Effective mass along ∇z from the ground state's density, in a hexagonal lattice with space group P6mm

In the infinite continuum, H = −∇² + (∇²√ρ)/√ρ has ground state √ρ, where

ρ = 1 − 0.7 C₁ − 0.2 C₂
C₁ = cos z
C₂ = [cos x + cos y + cos(x − y)] sin z

The coordinates are the phases of the reciprocal basis vectors, in which ∇² = ∂x² + ∂x∂y + ∂y² + 1.5∂z². For small k along ∇z the lowest band is φ|k|². Bound φ = m/m*, which is also a mean-field condensate's superfluid fraction at this density.

Bounds are rounded outwards (lower ones down, upper ones up). Percentages come from the printed numbers.

For periodic u, the state √ρ exp(iκ(z + u)) has energy κ²J, where J = ⟨ρ|∇(z + u)|²⟩ is a mean over the cell. The best u is exact to order κ², so φ = min J/1.5. Subdividing the cell proves 0.07 ≤ ρ ≤ 1.93, so φ ≥ 0.07. By Cauchy–Schwarz, any conserved current also gives a lower bound. A uniform one gives φ ≥ 1/⟨1/ρ⟩ ≥ 0.65, and straight streamlines (Leggett) the mean of each line's harmonic mean, φ ≥ 0.66. At fixed z, ρ averages to 1 − 0.7 cos z, so the best u(z) gives the harmonic mean of that, φ ≤ 0.72.

Any u has a residual r = ∇·ρ∇(z + u), and correcting it would lower J by exactly ⟨r (−∇·ρ∇)⁻¹ r⟩. Replacing ρ there by its extremes puts the minimum between J − R/0.07 and J − R/1.93, where R = ⟨r (−∇²)⁻¹ r⟩. These eight waves are needed, with −∇²f = tf:

wave | t | mean square
f₁ = sin z | 1.5 | 1/2
f₂ = [cos x + cos y + cos(x − y)] cos z | 2.5 | 3/4
f₃ = cos x + cos y + cos(x − y) | 1 | 3/2
f₄ = sin 2z | 6 | 1/2
f₅ = [cos x + cos y + cos(x − y)] cos 2z | 7 | 3/4
f₆ = [cos x + cos y + cos(x − y)] sin 2z | 7 | 3/4
f₇ = [cos(2x − y) + cos(x − 2y) + cos(x + y)] sin 2z | 9 | 3/4
f₈ = [cos 2x + cos 2y + cos(2x − 2y)] sin 2z | 10 | 3/4

∇z·∇C₁ = −1.5 f₁ and ∇z·∇C₂ = 1.5 f₂. So u = 0 has r = 1.05 f₁ − 0.3 f₂ and R = 1.05²×(1/2)/1.5 + 0.3²×(3/4)/2.5 ≈ 0.3945, giving −2.76 ≤ φ ≤ 0.87, which gains nothing from below. Next vary u in f₁ and f₂.

−∇·(C₁∇f₁) = (3/2) f₄
−∇·(C₂∇f₁) = −(3/2) f₅
−∇·(C₁∇f₂) = (1/2) f₃ + 2 f₅
−∇·(C₂∇f₂) = (9/4) f₄ + (7/4) f₆ + (9/4) f₇ + (5/4) f₈

With coefficients c₁ and c₂, J = 1.5 − 1.05 c₁ + 0.45 c₂ + 0.75 c₁² + 1.875 c₂². Near its minimum, u = 0.7 f₁ − 0.12 f₂ has J ≈ 1.106 and
r = −0.042 f₃ + 0.681 f₄ − 0.378 f₅ − 0.042 f₆ − 0.054 f₇ − 0.03 f₈.
Then R ≈ 0.0571 (its largest parts being 68% from f₄, 27% from f₅ and 4.6% from f₃), so 0.19 ≤ φ ≤ 0.72. The best u has the symmetry of ∇z·∇ρ, and all such waves up to a cutoff give:

symmetrized waves in u | J/1.5 ≤ | φ ≥ | φ ≤ | width/(1 − φ) | time
5 with t ≤ 2.5 | 0.74 | 0.20 | 0.72 | 163% | 5 ms
13 with t ≤ 6 | 0.71 | 0.47 | 0.70 | 72% | 2 ms
33 with t ≤ 13.5 | 0.690 | 0.617 | 0.687 | 22% | 1 ms
75 with t ≤ 26.5 | 0.6821 | 0.6736 | 0.6818 | 2.6% | 6 ms
169 with t ≤ 49.5 | 0.6813 | 0.6799 | 0.6813 | 0.44% | 8 ms
377 with t ≤ 89.5 | 0.68111 | 0.68098 | 0.68110 | 0.038% | 23 ms
800 with t ≤ 154 | 0.6810864 | 0.6810772 | 0.6810861 | 0.0028% | 0.1 s

So 1.468243 ≤ m*/m ≤ 1.468263. Second order in ρ − 1 gives 1 − 0.3945/1.5, which is provably too high, by about 18% of 1 − φ. Along ∇x, φ lies in [0.992, 0.993], so that direction is lighter.

Changing the modulation gives:

ρ | second order | certified φ
1 − 0.35 C₁ − 0.1 C₂ | 0.934 | [0.931, 0.932]
1 − 0.2 C₂ | 0.982 | [0.981, 0.982]
1 − 0.7 C₁ | 0.755 | [0.714, 0.715]